Three-index inequalities that P, Q and G leave violated

Example 1: hydrogen sulfide, in 6-31G*

Hydrogen sulfide (H₂S, SMILES S). Its nuclei are fixed at these points, in Å:
S 0 0 0.102
H2 0 −0.957 −0.817
H3 0 0.957 −0.817
We keep 8 electrons in 17 localized RHF/6-31G* orbitals, and freeze 10 core electrons. Filled in Hartree–Fock: 1 = sp(S), 2 = px(S), 3 = σ(S–H2), 4 = σ(S–H3). Empty: 5 = σ*(S–H2), 6 = σ*(S–H3). Outer (empty, and beyond the valence shells): 7–15 = s, px, py, pz, dxy, dyz, dz², dxz, dx²−y² on S; 16 = s on H2; 17 = s on H3.

H is the Hamiltonian in these orbitals, defined by its integrals rounded to doubles, and E₀ is its lowest singlet energy, in this finite basis and not the continuum. Energies are in millihartree, measured from the Hartree–Fock energy, rounded to −398.66562 hartree. Hartree–Fock means the solution that our iterations reach, which need not be the lowest. Bounds are proved, rounding errors included, and other numbers are only computed. The bounds are rounded outwards, and the windows between them come from the printed numbers. A solve can stop short of its optimum, usually by under 0.1 millihartree, so two solves of the same program can differ slightly.

A lower bound L comes from a semidefinite program that writes H − L as a sum of squares, plus terms that vanish at this electron number and spin. The P, Q and G conditions supply the squares O†O in which O is a sum of terms a_p a_q (P), of terms a†_p a†_q (Q), or of terms a†_p a_q and a constant (G). The T2′ condition supplies (C + u)†(C + u) + (C + v)(C + v)†, whose three-body parts cancel. Here C is a sum of cubic terms a†_p a_q a_r, and u and v are sums of single annihilators. The T1 condition supplies C†C + CC† with C a sum of terms a_p a_q a_r. For a singlet, T1 and T2′ each split by the spin of C, into a doublet and a quartet part. The quartet part of T2′ has no u or v, so it is plain T2. The dual program minimizes the energy over one- and two-electron density matrices that give the vanishing terms a zero mean and no allowed square a negative one. No real state need have these relaxed density matrices. A square's mean is a quadratic form in its coefficients, so each condition says that this form's matrix has no negative eigenvalue. To write it, we normal-order the terms with respect to Hartree–Fock, and count distinct products of spin-orbital operators as orthonormal.

An upper bound comes from a trial state, for which we try two or more choices of orbitals and starting point, suggested by a rough solve with the whole T2′ doublet, and keep the most promising. Apart from the bound, we compute the state's second-order perturbation correction, from a random sample of its terms if there are too many to sum.

A selected-CI trial state of about 400,000 determinants in natural orbitals gives E₀ ≤ −145.2, and second-order perturbation theory would lower its energy by less than 0.01. P, Q and G give E₀ ≥ −182.8, so the window between the bounds is 37.6 wide.

We show by hand that no state has the relaxed density matrices of P, Q and G. Any C that is cubic in creators and annihilators has {C†, C} = C†C + CC† ≥ 0, and this anticommutator is at most a two-electron operator. To find short C that violate it, we take the terms that weigh most in the lowest eigenvectors of the T1 and T2 matrices, up to 900 for each spin and symmetry, and run a beam search over sums of up to four of them. Here are a few, picked for both violation and variety, with their coefficients rounded to integers. Spin orbitals are written as an orbital's number and a spin, n is a†a, and means are in thousandths. Everything is real, so ⟨{B†, A}⟩ = ⟨{A†, B}⟩.

Inequality 1 is of type T2, on 1 = sp(S), 2 = px(S) and 4 = σ(S–H3).
Let A = a†1↓ a2↑ a1↑ and B = a†4↓ a2↑ a1↑.
{A†, A} = n1↓ + n1↑ n2↑ − n1↑ n1↓ − n1↓ n2↑
{B†, B} = n4↓ + n1↑ n2↑ − n1↑ n4↓ − n2↑ n4↓
{A†, B} = a†4↓ a1↓ − n1↑ a†4↓ a1↓ − n2↑ a†4↓ a1↓
operator | trial state | relaxed
n1↓ | 980.45 | 974.67
n1↑ n2↑ | 962.26 | 948.06
n1↑ n1↓ | 970.88 | 968.99
n1↓ n2↑ | 964.42 | 952.35
a†4↓ a1↓ | 4.21 | 4.28
n1↑ a†4↓ a1↓ | 2.67 | 3.27
n2↑ a†4↓ a1↓ | 4.08 | 5.76
n4↓ | 981.58 | 978.03
n1↑ n4↓ | 964.24 | 962.59
n2↑ n4↓ | 964.00 | 953.63
At the relaxed density matrices:
⟨{A†, A}⟩ = 974.67 + 948.06 − 968.99 − 952.35 = 1.39
⟨{B†, B}⟩ = 978.03 + 948.06 − 962.59 − 953.63 = 9.87
⟨{A†, B}⟩ = 4.28 − 3.27 − 5.76 = −4.75
Take C = 2A + B. Then ⟨{C†, C}⟩ = 4·1.39 + 9.87 − 4·4.75 = −3.57.
That is negative, where the trial state gives 35.08. Imposing T2′ on these triples of orbitals, with every choice of spins and any u and v, raises the lower bound by 0.01.

Inequality 2 is of type T2, on 1 = sp(S), 2 = px(S), 5 = σ*(S–H2), 6 = σ*(S–H3) and 11 = outer dxy(S).
Let A = a†11↓ a11↑ a5↑, B = a†11↓ a11↑ a6↑ and D = a†2↓ a11↑ a1↑.
{A†, A} = n11↓ + n5↑ n11↑ − n5↑ n11↓ − n11↑ n11↓
{B†, B} = n11↓ + n6↑ n11↑ − n6↑ n11↓ − n11↑ n11↓
{D†, D} = n2↓ + n1↑ n11↑ − n1↑ n2↓ − n2↓ n11↑
{A†, B} = n11↑ a†5↑ a6↑ − n11↓ a†5↑ a6↑
{A†, D} = −a†5↑ a†2↓ a11↓ a1↑
{B†, D} = −a†6↑ a†2↓ a11↓ a1↑
operator | trial state | relaxed
n11↓ | 5.50 | 8.03
n5↑ n11↑ | 0.28 | 2.37
n5↑ n11↓ | 0.78 | 3.30
n11↑ n11↓ | 1.64 | 4.31
n11↑ a†5↑ a6↑ | −0.05 | 1.34
n11↓ a†5↑ a6↑ | −0.51 | −1.15
a†5↑ a†2↓ a11↓ a1↑ | −1.98 | −2.39
n6↑ n11↑ | 0.28 | 2.37
n6↑ n11↓ | 0.78 | 3.30
a†6↑ a†2↓ a11↓ a1↑ | 1.98 | 2.39
n2↓ | 980.22 | 967.21
n1↑ n11↑ | 4.48 | 4.11
n1↑ n2↓ | 964.42 | 952.35
n2↓ n11↑ | 3.58 | 3.17
At the relaxed density matrices:
⟨{A†, A}⟩ = 8.03 + 2.37 − 3.30 − 4.31 = 2.79
⟨{B†, B}⟩ = 8.03 + 2.37 − 3.30 − 4.31 = 2.79
⟨{D†, D}⟩ = 967.21 + 4.11 − 952.35 − 3.17 = 15.80
⟨{A†, B}⟩ = 1.34 + 1.15 = 2.49
⟨{A†, D}⟩ = 2.39
⟨{B†, D}⟩ = −2.39
Take C = 3A − 3B − D. Then ⟨{C†, C}⟩ = 9·2.79 + 9·2.79 + 15.80 − 18·2.49 − 6·2.39 − 6·2.39 = −7.48.
That is negative, where the trial state gives 45.14. Imposing T2′ on these triples of orbitals, with every choice of spins and any u and v, raises the lower bound by less than 0.01.

Inequality 3 is of type T1, on 1 = sp(S), 2 = px(S), 3 = σ(S–H2), 5 = σ*(S–H2), 8 = outer px(S) and 11 = outer dxy(S).
Let A = a5↑ a3↑ a2↑, B = a5↑ a2↑ a1↑, D = a11↑ a3↑ a1↑ and F = a8↑ a3↑ a1↑.
{A†, A} = 1 − n2↑ − n3↑ − n5↑ + n2↑ n3↑ + n2↑ n5↑ + n3↑ n5↑
{B†, B} = 1 − n1↑ − n2↑ − n5↑ + n1↑ n2↑ + n1↑ n5↑ + n2↑ n5↑
{D†, D} = 1 − n1↑ − n3↑ − n11↑ + n1↑ n3↑ + n1↑ n11↑ + n3↑ n11↑
{F†, F} = 1 − n1↑ − n3↑ − n8↑ + n1↑ n3↑ + n1↑ n8↑ + n3↑ n8↑
{A†, B} = a†3↑ a1↑ − n2↑ a†3↑ a1↑ − n5↑ a†3↑ a1↑
{A†, D} = a†2↑ a†5↑ a11↑ a1↑
{A†, F} = a†2↑ a†5↑ a8↑ a1↑
{B†, D} = a†2↑ a†5↑ a11↑ a3↑
{B†, F} = a†2↑ a†5↑ a8↑ a3↑
{D†, F} = −a†11↑ a8↑ + n1↑ a†11↑ a8↑ + n3↑ a†11↑ a8↑
operator | trial state | relaxed
n2↑ | 980.22 | 967.21
n3↑ | 981.58 | 978.03
n5↑ | 16.83 | 22.11
n2↑ n3↑ | 963.27 | 952.12
n2↑ n5↑ | 14.70 | 13.85
n3↑ n5↑ | 6.06 | 5.84
a†3↑ a1↑ | 4.21 | 4.28
n2↑ a†3↑ a1↑ | 3.70 | 5.55
n5↑ a†3↑ a1↑ | 3.17 | 4.26
a†2↑ a†5↑ a11↑ a1↑ | 2.75 | 4.48
a†2↑ a†5↑ a8↑ a1↑ | 0.22 | 0.18
n1↑ | 980.45 | 974.67
n1↑ n2↑ | 962.26 | 948.06
n1↑ n5↑ | 12.13 | 12.41
a†2↑ a†5↑ a11↑ a3↑ | −0.65 | −0.70
a†2↑ a†5↑ a8↑ a3↑ | 3.79 | 4.61
n11↑ | 5.50 | 8.03
n1↑ n3↑ | 962.97 | 962.30
n1↑ n11↑ | 4.48 | 4.11
n3↑ n11↑ | 4.37 | 4.24
a†11↑ a8↑ | 0.00 | 0.00
n1↑ a†11↑ a8↑ | 0.00 | 0.00
n3↑ a†11↑ a8↑ | −0.26 | −0.50
n8↑ | 6.64 | 8.16
n1↑ n8↑ | 5.23 | 6.15
n3↑ n8↑ | 5.96 | 6.95
At the relaxed density matrices:
⟨{A†, A}⟩ = 1000 − 967.21 − 978.03 − 22.11 + 952.12 + 13.85 + 5.84 = 4.46
⟨{B†, B}⟩ = 1000 − 974.67 − 967.21 − 22.11 + 948.06 + 12.41 + 13.85 = 10.33
⟨{D†, D}⟩ = 1000 − 974.67 − 978.03 − 8.03 + 962.30 + 4.11 + 4.24 = 9.92
⟨{F†, F}⟩ = 1000 − 974.67 − 978.03 − 8.16 + 962.30 + 6.15 + 6.95 = 14.54
⟨{A†, B}⟩ = 4.28 − 5.55 − 4.26 = −5.53
⟨{A†, D}⟩ = 4.48
⟨{A†, F}⟩ = 0.18
⟨{B†, D}⟩ = −0.70
⟨{B†, F}⟩ = 4.61
⟨{D†, F}⟩ = 0.00 + 0.00 − 0.50 = −0.50
Take C = 5A + 3B − 2D − F. Then ⟨{C†, C}⟩ = 25·4.46 + 9·10.33 + 4·9.92 + 14.54 − 30·5.53 − 20·4.48 − 10·0.18 + 12·0.70 − 6·4.61 − 4·0.50 = −19.87.
That is negative, where the trial state gives 108.98. Imposing T1 on these triples of orbitals, with every choice of spins, raises the lower bound by less than 0.01.

Inequality 4 is of type T1, on 1 = sp(S), 2 = px(S), 3 = σ(S–H2), 4 = σ(S–H3), 6 = σ*(S–H3), 11 = outer dxy(S) and 14 = outer dxz(S).
Let A = a6↑ a4↑ a2↑, B = a6↑ a2↑ a1↑, D = a11↑ a4↑ a1↑ and F = a14↑ a4↑ a3↑.
{A†, A} = 1 − n2↑ − n4↑ − n6↑ + n2↑ n4↑ + n2↑ n6↑ + n4↑ n6↑
{B†, B} = 1 − n1↑ − n2↑ − n6↑ + n1↑ n2↑ + n1↑ n6↑ + n2↑ n6↑
{D†, D} = 1 − n1↑ − n4↑ − n11↑ + n1↑ n4↑ + n1↑ n11↑ + n4↑ n11↑
{F†, F} = 1 − n3↑ − n4↑ − n14↑ + n3↑ n4↑ + n3↑ n14↑ + n4↑ n14↑
{A†, B} = a†4↑ a1↑ − n2↑ a†4↑ a1↑ − n6↑ a†4↑ a1↑
{A†, D} = a†2↑ a†6↑ a11↑ a1↑
{A†, F} = a†2↑ a†6↑ a14↑ a3↑
{B†, D} = a†2↑ a†6↑ a11↑ a4↑
{B†, F} = 0
{D†, F} = a†1↑ a†11↑ a14↑ a3↑
operator | trial state | relaxed
n2↑ | 980.22 | 967.21
n4↑ | 981.58 | 978.03
n6↑ | 16.83 | 22.11
n2↑ n4↑ | 963.27 | 952.12
n2↑ n6↑ | 14.70 | 13.85
n4↑ n6↑ | 6.06 | 5.84
a†4↑ a1↑ | 4.21 | 4.28
n2↑ a†4↑ a1↑ | 3.70 | 5.55
n6↑ a†4↑ a1↑ | 3.17 | 4.26
a†2↑ a†6↑ a11↑ a1↑ | −2.75 | −4.48
a†2↑ a†6↑ a14↑ a3↑ | 1.03 | 1.79
n1↑ | 980.45 | 974.67
n1↑ n2↑ | 962.26 | 948.06
n1↑ n6↑ | 12.13 | 12.41
a†2↑ a†6↑ a11↑ a4↑ | 0.65 | 0.70
n11↑ | 5.50 | 8.03
n1↑ n4↑ | 962.97 | 962.30
n1↑ n11↑ | 4.48 | 4.11
n4↑ n11↑ | 4.37 | 4.24
a†1↑ a†11↑ a14↑ a3↑ | 0.71 | 0.62
n3↑ | 981.58 | 978.03
n14↑ | 5.36 | 7.55
n3↑ n4↑ | 964.11 | 963.06
n3↑ n14↑ | 4.43 | 4.38
n4↑ n14↑ | 4.43 | 4.38
At the relaxed density matrices:
⟨{A†, A}⟩ = 1000 − 967.21 − 978.03 − 22.11 + 952.12 + 13.85 + 5.84 = 4.46
⟨{B†, B}⟩ = 1000 − 974.67 − 967.21 − 22.11 + 948.06 + 12.41 + 13.85 = 10.33
⟨{D†, D}⟩ = 1000 − 974.67 − 978.03 − 8.03 + 962.30 + 4.11 + 4.24 = 9.92
⟨{F†, F}⟩ = 1000 − 978.03 − 978.03 − 7.55 + 963.06 + 4.38 + 4.38 = 8.21
⟨{A†, B}⟩ = 4.28 − 5.55 − 4.26 = −5.53
⟨{A†, D}⟩ = −4.48
⟨{A†, F}⟩ = 1.79
⟨{B†, D}⟩ = 0.70
⟨{D†, F}⟩ = 0.62
Take C = 4A + 2B + 2D − F. Then ⟨{C†, C}⟩ = 16·4.46 + 4·10.33 + 4·9.92 + 8.21 − 16·5.53 − 16·4.48 − 8·1.79 + 8·0.70 − 4·0.62 = −10.79.
That is negative, where the trial state gives 61.93. Imposing T1 on these triples of orbitals, with every choice of spins, raises the lower bound by less than 0.01.

Now we try longer operators. For each condition below we find the lowest eigenvector of its whole matrix at the relaxed density matrices of P, Q and G. We rank its cubic terms by their squared coefficient times their diagonal element's height above that eigenvalue. We take the highest, with every choice of spins on the same orbitals, and impose the condition on those alone, with any u and v for T2′. The eigenvalues are those of that smaller matrix, in thousandths. A negative eigenvalue is a violation, and any above −0.05 is shown as 0.

T2′ doublet:
cubic terms | lowest eigenvalue | fifth | E₀ ≥ | gain
15 | 0 | 0 | −182.8 | 0.0
50 | −9.2 | 0 | −181.3 | 1.5
164 | −19.5 | −2.1 | −175.9 | 6.9
467 | −22.5 | −6.2 | −168.6 | 14.2
1372 | −23.5 | −11.0 | −154.8 | 28.0
4913 (all) | −23.6 | −14.1 | −146.1 | 36.7

Example 2: hydrogen sulfide with its S–H3 bond stretched to 2.30 Å, in 6-31G*

The definitions and methods carry over from above, with every symbol now referring to this example.

Hydrogen sulfide (H₂S, SMILES S), with its S–H3 bond stretched from 1.33 to 2.30 Å. Its nuclei are fixed at these points, in Å:
S 0.104 −0.101 0
H2 −1.161 −0.502 0
H3 −0.501 2.118 0
We keep 8 electrons in 17 localized RHF/6-31G* orbitals, and freeze 10 core electrons. Filled in Hartree–Fock: 1 = s(S), 2 = pz(S), 3 = σ(S–H2), 4 = σ(S–H3). Empty: 5 = σ*(S–H2), 6 = σ*(S–H3). Outer (empty, and beyond the valence shells): 7–15 = s, px, py, pz, dxy, dyz, dz², dxz, dx²−y² on S; 16 = s on H2; 17 = s on H3.

Energies are in millihartree, measured from the Hartree–Fock energy, rounded to −398.52511 hartree.

A selected-CI trial state of about 1.4 million determinants in natural orbitals gives E₀ ≤ −188.6, and second-order perturbation theory would lower its energy by less than 0.01. P, Q and G give E₀ ≥ −230.9, so the window between the bounds is 42.3 wide.

Inequality 1 is of type T2, on 1 = s(S), 2 = pz(S) and 3 = σ(S–H2).
Let A = a†3↓ a3↑ a2↑ and B = a†1↓ a3↑ a2↑.
{A†, A} = n3↓ + n2↑ n3↑ − n2↑ n3↓ − n3↑ n3↓
{B†, B} = n1↓ + n2↑ n3↑ − n1↓ n2↑ − n1↓ n3↑
{A†, B} = a†1↓ a3↓ − n2↑ a†1↓ a3↓ − n3↑ a†1↓ a3↓
operator | trial state | relaxed
n3↓ | 981.1 | 976.3
n2↑ n3↑ | 963.5 | 923.4
n2↑ n3↓ | 964.2 | 926.2
n3↑ n3↓ | 973.5 | 972.7
a†1↓ a3↓ | 4.5 | 4.5
n2↑ a†1↓ a3↓ | 4.5 | 6.9
n3↑ a†1↓ a3↓ | 2.3 | 3.1
n1↓ | 976.9 | 971.7
n1↓ n2↑ | 962.0 | 925.9
n1↓ n3↑ | 960.5 | 958.9
At the relaxed density matrices:
⟨{A†, A}⟩ = 976.3 + 923.4 − 926.2 − 972.7 = 0.8
⟨{B†, B}⟩ = 971.7 + 923.4 − 925.9 − 958.9 = 10.3
⟨{A†, B}⟩ = 4.5 − 6.9 − 3.1 = −5.5
Take C = 2A + B. Then ⟨{C†, C}⟩ = 4·0.8 + 10.3 − 4·5.5 = −8.5.
That is negative, where the trial state gives 36.3. Imposing T2′ on these triples of orbitals, with every choice of spins and any u and v, raises the lower bound by 0.03.

Inequality 2 is of type T1, on 1 = s(S), 2 = pz(S), 3 = σ(S–H2) and 5 = σ*(S–H2).
Let A = a5↑ a3↑ a2↑ and B = a5↑ a2↑ a1↑.
{A†, A} = 1 − n2↑ − n3↑ − n5↑ + n2↑ n3↑ + n2↑ n5↑ + n3↑ n5↑
{B†, B} = 1 − n1↑ − n2↑ − n5↑ + n1↑ n2↑ + n1↑ n5↑ + n2↑ n5↑
{A†, B} = a†3↑ a1↑ − n2↑ a†3↑ a1↑ − n5↑ a†3↑ a1↑
operator | trial state | relaxed
n2↑ | 980.91 | 940.87
n3↑ | 981.11 | 976.30
n5↑ | 17.14 | 23.64
n2↑ n3↑ | 963.50 | 923.40
n2↑ n5↑ | 14.98 | 14.34
n3↑ n5↑ | 6.07 | 5.83
a†3↑ a1↑ | 4.50 | 4.52
n2↑ a†3↑ a1↑ | 3.89 | 6.99
n5↑ a†3↑ a1↑ | 3.47 | 4.70
n1↑ | 976.93 | 971.74
n1↑ n2↑ | 959.30 | 920.13
n1↑ n5↑ | 12.51 | 13.01
At the relaxed density matrices:
⟨{A†, A}⟩ = 1000 − 940.87 − 976.30 − 23.64 + 923.40 + 14.34 + 5.83 = 2.76
⟨{B†, B}⟩ = 1000 − 971.74 − 940.87 − 23.64 + 920.13 + 13.01 + 14.34 = 11.23
⟨{A†, B}⟩ = 4.52 − 6.99 − 4.70 = −7.17
Take C = 2A + B. Then ⟨{C†, C}⟩ = 4·2.76 + 11.23 − 4·7.17 = −6.41.
That is negative, where the trial state gives 21.93. Imposing T1 on these triples of orbitals, with every choice of spins, raises the lower bound by 0.02.

Inequality 3 is of type T2, on 3 = σ(S–H2), 4 = σ(S–H3), 5 = σ*(S–H2) and 6 = σ*(S–H3).
Let A = a†3↑ a6↑ a4↑, B = a†3↓ a4↓ a6↑ and D = a†5↓ a6↓ a6↑.
{A†, A} = n3↑ − n3↑ n4↑ − n3↑ n6↑ + n4↑ n6↑
{B†, B} = n3↓ − n3↓ n6↑ + n4↓ n6↑ − n3↓ n4↓
{D†, D} = n5↓ − n5↓ n6↑ + n6↑ n6↓ − n5↓ n6↓
{A†, B} = −a†4↑ a†3↓ a4↓ a3↑
{A†, D} = −a†4↑ a†5↓ a6↓ a3↑
{B†, D} = a†4↓ a†5↓ a6↓ a3↓
operator | trial state | relaxed
n3↑ | 981.11 | 976.30
n3↑ n4↑ | 838.61 | 835.61
n3↑ n6↑ | 142.26 | 170.02
n4↑ n6↑ | 9.39 | 30.69
a†4↑ a†3↓ a4↓ a3↑ | 0.82 | −0.49
a†4↑ a†5↓ a6↓ a3↑ | −6.83 | −14.48
n3↓ | 981.11 | 976.30
n3↓ n6↑ | 142.36 | 168.62
n4↓ n6↑ | 10.02 | 31.09
n3↓ n4↓ | 838.61 | 835.61
a†4↓ a†5↓ a6↓ a3↓ | −8.28 | −13.61
n5↓ | 17.14 | 23.64
n5↓ n6↑ | 3.17 | 8.61
n6↑ n6↓ | 137.32 | 151.57
n5↓ n6↓ | 2.41 | 7.70
At the relaxed density matrices:
⟨{A†, A}⟩ = 976.30 − 835.61 − 170.02 + 30.69 = 1.36
⟨{B†, B}⟩ = 976.30 − 168.62 + 31.09 − 835.61 = 3.16
⟨{D†, D}⟩ = 23.64 − 8.61 + 151.57 − 7.70 = 158.90
⟨{A†, B}⟩ = 0.49
⟨{A†, D}⟩ = 14.48
⟨{B†, D}⟩ = −13.61
Take C = 6A − 4B − D. Then ⟨{C†, C}⟩ = 36·1.36 + 16·3.16 + 158.90 − 48·0.49 − 12·14.48 − 8·13.61 = −47.74.
That is negative, where the trial state gives 549.28. Imposing T2′ on these triples of orbitals, with every choice of spins and any u and v, raises the lower bound by 0.02.

Inequality 4 is of type T1, on 1 = s(S), 2 = pz(S), 4 = σ(S–H3), 6 = σ*(S–H3) and 12 = outer dyz(S).
Let A = a6↑ a4↑ a2↑, B = a12↑ a4↑ a1↑ and D = a6↑ a2↑ a1↑.
{A†, A} = 1 − n2↑ − n4↑ − n6↑ + n2↑ n4↑ + n2↑ n6↑ + n4↑ n6↑
{B†, B} = 1 − n1↑ − n4↑ − n12↑ + n1↑ n4↑ + n1↑ n12↑ + n4↑ n12↑
{D†, D} = 1 − n1↑ − n2↑ − n6↑ + n1↑ n2↑ + n1↑ n6↑ + n2↑ n6↑
{A†, B} = a†2↑ a†6↑ a12↑ a1↑
{A†, D} = a†4↑ a1↑ − n2↑ a†4↑ a1↑ − n6↑ a†4↑ a1↑
{B†, D} = a†4↑ a†12↑ a6↑ a2↑
operator | trial state | relaxed
n2↑ | 980.91 | 940.87
n4↑ | 854.24 | 849.57
n6↑ | 145.81 | 176.41
n2↑ n4↑ | 838.78 | 799.04
n2↑ n6↑ | 141.95 | 140.46
n4↑ n6↑ | 9.39 | 30.69
a†2↑ a†6↑ a12↑ a1↑ | −3.08 | −5.12
a†4↑ a1↑ | 22.34 | 22.11
n2↑ a†4↑ a1↑ | 21.80 | 21.12
n6↑ a†4↑ a1↑ | 21.45 | 23.41
n1↑ | 976.93 | 971.74
n12↑ | 5.42 | 8.29
n1↑ n4↑ | 834.15 | 834.25
n1↑ n12↑ | 4.27 | 2.91
n4↑ n12↑ | 3.58 | 4.12
a†4↑ a†12↑ a6↑ a2↑ | 1.59 | 1.58
n1↑ n2↑ | 959.30 | 920.13
n1↑ n6↑ | 135.51 | 161.93
At the relaxed density matrices:
⟨{A†, A}⟩ = 1000 − 940.87 − 849.57 − 176.41 + 799.04 + 140.46 + 30.69 = 3.34
⟨{B†, B}⟩ = 1000 − 971.74 − 849.57 − 8.29 + 834.25 + 2.91 + 4.12 = 11.68
⟨{D†, D}⟩ = 1000 − 971.74 − 940.87 − 176.41 + 920.13 + 161.93 + 140.46 = 133.50
⟨{A†, B}⟩ = −5.12
⟨{A†, D}⟩ = 22.11 − 21.12 − 23.41 = −22.42
⟨{B†, D}⟩ = 1.58
Take C = 5A + 2B + D. Then ⟨{C†, C}⟩ = 25·3.34 + 4·11.68 + 133.50 − 20·5.12 − 10·22.42 + 4·1.58 = −56.56.
That is negative, where the trial state gives 119.41. Imposing T1 on these triples of orbitals, with every choice of spins, raises the lower bound by 0.06.

Inequality 5 is of type T2, on 1 = s(S), 2 = pz(S), 3 = σ(S–H2), 4 = σ(S–H3), 5 = σ*(S–H2) and 14 = outer dxz(S).
Let A = a†1↓ a2↑ a1↑, B = a†1↓ a3↑ a2↑, D = a†5↓ a14↑ a1↑ and F = a†4↓ a2↑ a1↑.
{A†, A} = n1↓ + n1↑ n2↑ − n1↑ n1↓ − n1↓ n2↑
{B†, B} = n1↓ + n2↑ n3↑ − n1↓ n2↑ − n1↓ n3↑
{D†, D} = n5↓ + n1↑ n14↑ − n1↑ n5↓ − n5↓ n14↑
{F†, F} = n4↓ + n1↑ n2↑ − n1↑ n4↓ − n2↑ n4↓
{A†, B} = −n2↑ a†1↑ a3↑ + n1↓ a†1↑ a3↑
{A†, D} = −a†2↑ a†5↓ a1↓ a14↑
{A†, F} = a†4↓ a1↓ − n1↑ a†4↓ a1↓ − n2↑ a†4↓ a1↓
{B†, D} = 0
{B†, F} = a†3↑ a†4↓ a1↓ a1↑
{D†, F} = −a†14↑ a†4↓ a5↓ a2↑
operator | trial state | relaxed
n1↓ | 976.93 | 971.74
n1↑ n2↑ | 959.30 | 920.13
n1↑ n1↓ | 962.35 | 963.56
n1↓ n2↑ | 962.00 | 925.87
n2↑ a†1↑ a3↑ | 3.89 | 6.99
n1↓ a†1↑ a3↑ | 2.34 | 2.37
a†2↑ a†5↓ a1↓ a14↑ | −2.25 | −2.91
a†4↓ a1↓ | 22.34 | 22.11
n1↑ a†4↓ a1↓ | 20.02 | 19.65
n2↑ a†4↓ a1↓ | 22.04 | 23.45
n2↑ n3↑ | 963.50 | 923.40
n1↓ n3↑ | 960.49 | 958.92
a†3↑ a†4↓ a1↓ a1↑ | −0.55 | −1.40
n5↓ | 17.14 | 23.64
n1↑ n14↑ | 3.95 | 2.97
n1↑ n5↓ | 13.87 | 13.83
n5↓ n14↑ | 0.81 | 3.76
a†14↑ a†4↓ a5↓ a2↑ | −0.44 | −0.68
n4↓ | 854.24 | 849.57
n1↑ n4↓ | 839.19 | 836.91
n2↑ n4↓ | 839.57 | 807.39
At the relaxed density matrices:
⟨{A†, A}⟩ = 971.74 + 920.13 − 963.56 − 925.87 = 2.44
⟨{B†, B}⟩ = 971.74 + 923.40 − 925.87 − 958.92 = 10.35
⟨{D†, D}⟩ = 23.64 + 2.97 − 13.83 − 3.76 = 9.02
⟨{F†, F}⟩ = 849.57 + 920.13 − 836.91 − 807.39 = 125.40
⟨{A†, B}⟩ = −6.99 + 2.37 = −4.62
⟨{A†, D}⟩ = 2.91
⟨{A†, F}⟩ = 22.11 − 19.65 − 23.45 = −20.99
⟨{B†, F}⟩ = −1.40
⟨{D†, F}⟩ = 0.68
Take C = 5A + 2B − D + F. Then ⟨{C†, C}⟩ = 25·2.44 + 4·10.35 + 9.02 + 125.40 − 20·4.62 − 10·2.91 − 10·20.99 − 4·1.40 − 2·0.68 = −101.54.
That is negative, where the trial state gives 256.17. Imposing T2′ on these triples of orbitals, with every choice of spins and any u and v, raises the lower bound by 0.12.

Now we try longer operators.

T1 quartet:
cubic terms | lowest eigenvalue | fifth | E₀ ≥ | gain
10 | −5.2 | 0 | −230.4 | 0.5
30 | −6.1 | 0 | −230.1 | 0.8
100 | −6.5 | 0 | −229.9 | 1.0
680 (all) | −6.5 | −2.3 | −229.8 | 1.1

T2 quartet:
cubic terms | lowest eigenvalue | fifth | E₀ ≥ | gain
10 | −2.4 | 0 | −230.9 | 0.0
30 | −6.0 | 0 | −230.7 | 0.2
100 | −8.6 | 0 | −230.1 | 0.8
300 | −9.7 | −2.6 | −228.0 | 2.9
2312 (all) | −10.0 | −7.7 | −215.9 | 15.0

T2′ doublet:
cubic terms | lowest eigenvalue | fifth | E₀ ≥ | gain
16 | 0 | 0 | −230.9 | 0.0
48 | −11.7 | 0 | −228.9 | 2.0
159 | −25.1 | −2.8 | −222.7 | 8.2
436 | −29.2 | −8.1 | −217.3 | 13.6
1351 | −30.6 | −13.9 | −202.0 | 28.9
4913 (all) | −30.7 | −15.4 | −190.1 | 40.8

Example 3: hydrogen thioperoxide with its S–H4 bond stretched to 1.85 Å, in 6-31G

The definitions and methods carry over from above, with every symbol now referring to this example.

Hydrogen thioperoxide (H₂OS, SMILES OS), with its S–H4 bond stretched from 1.35 to 1.85 Å. Its nuclei are fixed at these points, in Å:
O 0.111 0.041 −1.078
S 0.004 −0.111 0.572
H3 −0.717 −0.241 −1.483
H4 −0.235 1.683 0.954
We keep 14 electrons in 20 localized RHF/6-31G orbitals, and freeze 12 core electrons. Filled in Hartree–Fock: 1 = sp(O), 2 = p(O), 3 = σ(O–S), 4 = σ(O–H3), 5 = s(S), 6 = p(S), 7 = σ(S–H4). Empty: 8 = σ*(O–S), 9 = σ*(O–H3), 10 = σ*(S–H4). Outer (empty, and beyond the valence shells): 11–14 = s, px, py, pz on O; 15–18 = s, px, py, pz on S; 19 = s on H3; 20 = s on H4.

Energies are in millihartree, measured from the Hartree–Fock energy, rounded to −473.35826 hartree.

A selected-CI trial state of about 1.7 million determinants in localized orbitals gives E₀ ≤ −218.4, and second-order perturbation theory would lower its energy by 0.26. P, Q and G give E₀ ≥ −266.0, so the window between the bounds is 47.6 wide.

Inequality 1 is of type T1, on 7 = σ(S–H4), 10 = σ*(S–H4) and 17 = outer py(S).
Let C = a17↑ a10↑ a7↑.
{C†, C} = 1 − n7↑ − n10↑ − n17↑ + n7↑ n10↑ + n7↑ n17↑ + n10↑ n17↑
operator | trial state | relaxed
n7↑ | 944.64 | 940.59
n10↑ | 65.83 | 78.02
n17↑ | 2.47 | 4.54
n7↑ n10↑ | 13.65 | 20.30
n7↑ n17↑ | 1.00 | 1.45
n10↑ n17↑ | 0.12 | 1.13
At the relaxed density matrices:
⟨{C†, C}⟩ = 1000 − 940.59 − 78.02 − 4.54 + 20.30 + 1.45 + 1.13 = −0.27
That is negative, where the trial state gives 1.83. Imposing T1 on this triple of orbitals, with every choice of spins, raises the lower bound by less than 0.01.

Inequality 2 is of type T2, on 1 = sp(O), 4 = σ(O–H3), 8 = σ*(O–S) and 9 = σ*(O–H3).
Let A = a†8↑ a9↑ a4↑, B = a†8↓ a4↓ a9↑ and D = a†8↑ a9↑ a1↑.
{A†, A} = n8↑ − n4↑ n8↑ + n4↑ n9↑ − n8↑ n9↑
{B†, B} = n8↓ + n4↓ n9↑ − n8↓ n9↑ − n4↓ n8↓
{D†, D} = n8↑ − n1↑ n8↑ + n1↑ n9↑ − n8↑ n9↑
{A†, B} = −a†4↑ a†8↓ a4↓ a8↑
{A†, D} = −n8↑ a†4↑ a1↑ + n9↑ a†4↑ a1↑
{B†, D} = −a†8↑ a†4↓ a8↓ a1↑
operator | trial state | relaxed
n8↑ | 25.22 | 36.53
n4↑ n8↑ | 23.99 | 31.33
n4↑ n9↑ | 2.29 | 3.39
n8↑ n9↑ | 0.67 | 7.24
a†4↑ a†8↓ a4↓ a8↑ | −0.25 | −1.13
n8↑ a†4↑ a1↑ | −0.06 | −1.43
n9↑ a†4↑ a1↑ | 2.42 | 2.77
n8↓ | 25.22 | 36.53
n4↓ n9↑ | 5.47 | 6.46
n8↓ n9↑ | 1.50 | 8.78
n4↓ n8↓ | 23.99 | 31.33
a†8↑ a†4↓ a8↓ a1↑ | 0.26 | 1.16
n1↑ n8↑ | 22.95 | 29.26
n1↑ n9↑ | 11.15 | 12.14
At the relaxed density matrices:
⟨{A†, A}⟩ = 36.53 − 31.33 + 3.39 − 7.24 = 1.35
⟨{B†, B}⟩ = 36.53 + 6.46 − 8.78 − 31.33 = 2.88
⟨{D†, D}⟩ = 36.53 − 29.26 + 12.14 − 7.24 = 12.17
⟨{A†, B}⟩ = 1.13
⟨{A†, D}⟩ = 1.43 + 2.77 = 4.20
⟨{B†, D}⟩ = −1.16
Take C = 3A − B − D. Then ⟨{C†, C}⟩ = 9·1.35 + 2.88 + 12.17 − 6·1.13 − 6·4.20 − 2·1.16 = −7.10.
That is negative, where the trial state gives 26.70. Imposing T2′ on these triples of orbitals, with every choice of spins and any u and v, raises the lower bound by 0.01.

Inequality 3 is of type T2, on 1 = sp(O), 4 = σ(O–H3), 8 = σ*(O–S), 9 = σ*(O–H3) and 12 = outer px(O).
Let A = a†8↓ a9↑ a4↑, B = a†8↓ a9↑ a1↑ and D = a†8↓ a12↑ a4↑.
{A†, A} = n8↓ + n4↑ n9↑ − n4↑ n8↓ − n8↓ n9↑
{B†, B} = n8↓ + n1↑ n9↑ − n1↑ n8↓ − n8↓ n9↑
{D†, D} = n8↓ + n4↑ n12↑ − n4↑ n8↓ − n8↓ n12↑
{A†, B} = n9↑ a†4↑ a1↑ − n8↓ a†4↑ a1↑
{A†, D} = n4↑ a†9↑ a12↑ − n8↓ a†9↑ a12↑
{B†, D} = a†1↑ a†9↑ a12↑ a4↑
operator | trial state | relaxed
n8↓ | 25.22 | 36.53
n4↑ n9↑ | 2.29 | 3.39
n4↑ n8↓ | 23.74 | 30.20
n8↓ n9↑ | 1.50 | 8.78
n9↑ a†4↑ a1↑ | 2.42 | 2.77
n8↓ a†4↑ a1↑ | 0.20 | −0.27
n4↑ a†9↑ a12↑ | 0.47 | 0.10
n8↓ a†9↑ a12↑ | 0.47 | 0.68
n1↑ n9↑ | 11.15 | 12.14
n1↑ n8↓ | 23.09 | 29.75
a†1↑ a†9↑ a12↑ a4↑ | 3.50 | 3.66
n4↑ n12↑ | 3.91 | 4.12
n8↓ n12↑ | 0.87 | 2.94
At the relaxed density matrices:
⟨{A†, A}⟩ = 36.53 + 3.39 − 30.20 − 8.78 = 0.94
⟨{B†, B}⟩ = 36.53 + 12.14 − 29.75 − 8.78 = 10.14
⟨{D†, D}⟩ = 36.53 + 4.12 − 30.20 − 2.94 = 7.51
⟨{A†, B}⟩ = 2.77 + 0.27 = 3.04
⟨{A†, D}⟩ = 0.10 − 0.68 = −0.58
⟨{B†, D}⟩ = 3.66
Take C = 5A − 2B + D. Then ⟨{C†, C}⟩ = 25·0.94 + 4·10.14 + 7.51 − 20·3.04 − 10·0.58 − 4·3.66 = −9.67.
That is negative, where the trial state gives 49.99. Imposing T2′ on these triples of orbitals, with every choice of spins and any u and v, raises the lower bound by 0.02.

Inequality 4 is of type T1, on 7 = σ(S–H4), 10 = σ*(S–H4), 15 = outer s(S) and 17 = outer py(S).
Let A = a17↑ a7↑ a10↓, B = a10↑ a7↑ a17↓, D = a17↑ a10↑ a7↓ and F = a10↑ a7↑ a15↓.
{A†, A} = 1 − n7↑ − n17↑ − n10↓ + n7↑ n17↑ + n7↑ n10↓ + n10↓ n17↑
{B†, B} = 1 − n7↑ − n10↑ − n17↓ + n7↑ n10↑ + n7↑ n17↓ + n10↑ n17↓
{D†, D} = 1 − n10↑ − n17↑ − n7↓ + n10↑ n17↑ + n7↓ n10↑ + n7↓ n17↑
{F†, F} = 1 − n7↑ − n10↑ − n15↓ + n7↑ n10↑ + n7↑ n15↓ + n10↑ n15↓
{A†, B} = a†17↑ a†10↓ a17↓ a10↑
{A†, D} = a†7↑ a†10↓ a7↓ a10↑
{A†, F} = a†17↑ a†10↓ a15↓ a10↑
{B†, D} = −a†7↑ a†17↓ a7↓ a17↑
{B†, F} = −a†17↓ a15↓ + n7↑ a†17↓ a15↓ + n10↑ a†17↓ a15↓
{D†, F} = −a†17↑ a†7↓ a15↓ a7↑
operator | trial state | relaxed
n7↑ | 944.64 | 940.59
n17↑ | 2.47 | 4.54
n10↓ | 65.83 | 78.02
n7↑ n17↑ | 1.00 | 1.45
n7↑ n10↓ | 15.28 | 21.77
n10↓ n17↑ | 0.49 | 2.02
a†17↑ a†10↓ a17↓ a10↑ | 0.37 | 0.89
a†7↑ a†10↓ a7↓ a10↑ | 1.63 | 1.48
a†17↑ a†10↓ a15↓ a10↑ | 0.12 | 0.57
n10↑ | 65.83 | 78.02
n17↓ | 2.47 | 4.54
n7↑ n10↑ | 13.65 | 20.30
n7↑ n17↓ | 1.97 | 2.55
n10↑ n17↓ | 0.49 | 2.02
a†7↑ a†17↓ a7↓ a17↑ | 0.97 | 1.10
a†17↓ a15↓ | −0.69 | −1.26
n7↑ a†17↓ a15↓ | −0.62 | −1.37
n10↑ a†17↓ a15↓ | 0.01 | −0.23
n7↓ | 944.64 | 940.59
n10↑ n17↑ | 0.12 | 1.13
n7↓ n10↑ | 15.28 | 21.77
n7↓ n17↑ | 1.97 | 2.55
a†17↑ a†7↓ a15↓ a7↑ | 0.07 | −0.16
n15↓ | 3.81 | 7.47
n7↑ n15↓ | 3.01 | 4.09
n10↑ n15↓ | 0.64 | 2.65
At the relaxed density matrices:
⟨{A†, A}⟩ = 1000 − 940.59 − 4.54 − 78.02 + 1.45 + 21.77 + 2.02 = 2.09
⟨{B†, B}⟩ = 1000 − 940.59 − 78.02 − 4.54 + 20.30 + 2.55 + 2.02 = 1.72
⟨{D†, D}⟩ = 1000 − 78.02 − 4.54 − 940.59 + 1.13 + 21.77 + 2.55 = 2.30
⟨{F†, F}⟩ = 1000 − 940.59 − 78.02 − 7.47 + 20.30 + 4.09 + 2.65 = 0.96
⟨{A†, B}⟩ = 0.89
⟨{A†, D}⟩ = 1.48
⟨{A†, F}⟩ = 0.57
⟨{B†, D}⟩ = −1.10
⟨{B†, F}⟩ = 1.26 − 1.37 − 0.23 = −0.34
⟨{D†, F}⟩ = 0.16
Take C = 2A − 2B − 2D − F. Then ⟨{C†, C}⟩ = 4·2.09 + 4·1.72 + 4·2.30 + 0.96 − 8·0.89 − 8·1.48 − 4·0.57 − 8·1.10 − 4·0.34 + 4·0.16 = −5.36.
That is negative, where the trial state gives 24.54. Imposing T1 on these triples of orbitals, with every choice of spins, raises the lower bound by 0.01.

Now we try longer operators.

T1 doublet:
cubic terms | lowest eigenvalue | fifth | E₀ ≥ | gain
11 | 0 | 0 | −266.0 | 0.0
37 | −3.1 | 0 | −265.9 | 0.1
139 | −6.4 | −1.2 | −265.4 | 0.6
444 | −7.7 | −3.7 | −264.2 | 1.8
1338 | −8.2 | −5.8 | −260.5 | 5.5
2660 (all) | −8.3 | −6.7 | −250.6 | 15.4

T1 quartet:
cubic terms | lowest eigenvalue | fifth | E₀ ≥ | gain
10 | −0.7 | 0 | −266.0 | 0.0
30 | −1.8 | 0 | −266.0 | 0.0
100 | −2.8 | −0.6 | −265.7 | 0.3
300 | −3.3 | −1.4 | −265.3 | 0.7
1140 (all) | −3.5 | −2.7 | −262.1 | 3.9

T2′ doublet:
cubic terms | lowest eigenvalue | fifth | E₀ ≥ | gain
14 | 0 | 0 | −266.0 | 0.0
47 | −4.4 | 0 | −265.9 | 0.1
162 | −11.0 | −1.9 | −264.9 | 1.1
468 | −17.0 | −6.9 | −260.3 | 5.7
1472 | −21.6 | −14.9 | −243.8 | 22.2
4092 | −23.7 | −18.8 | −227.0 | 39.0
8000 (all) | −24.0 | −20.3 | −220.2 | 45.8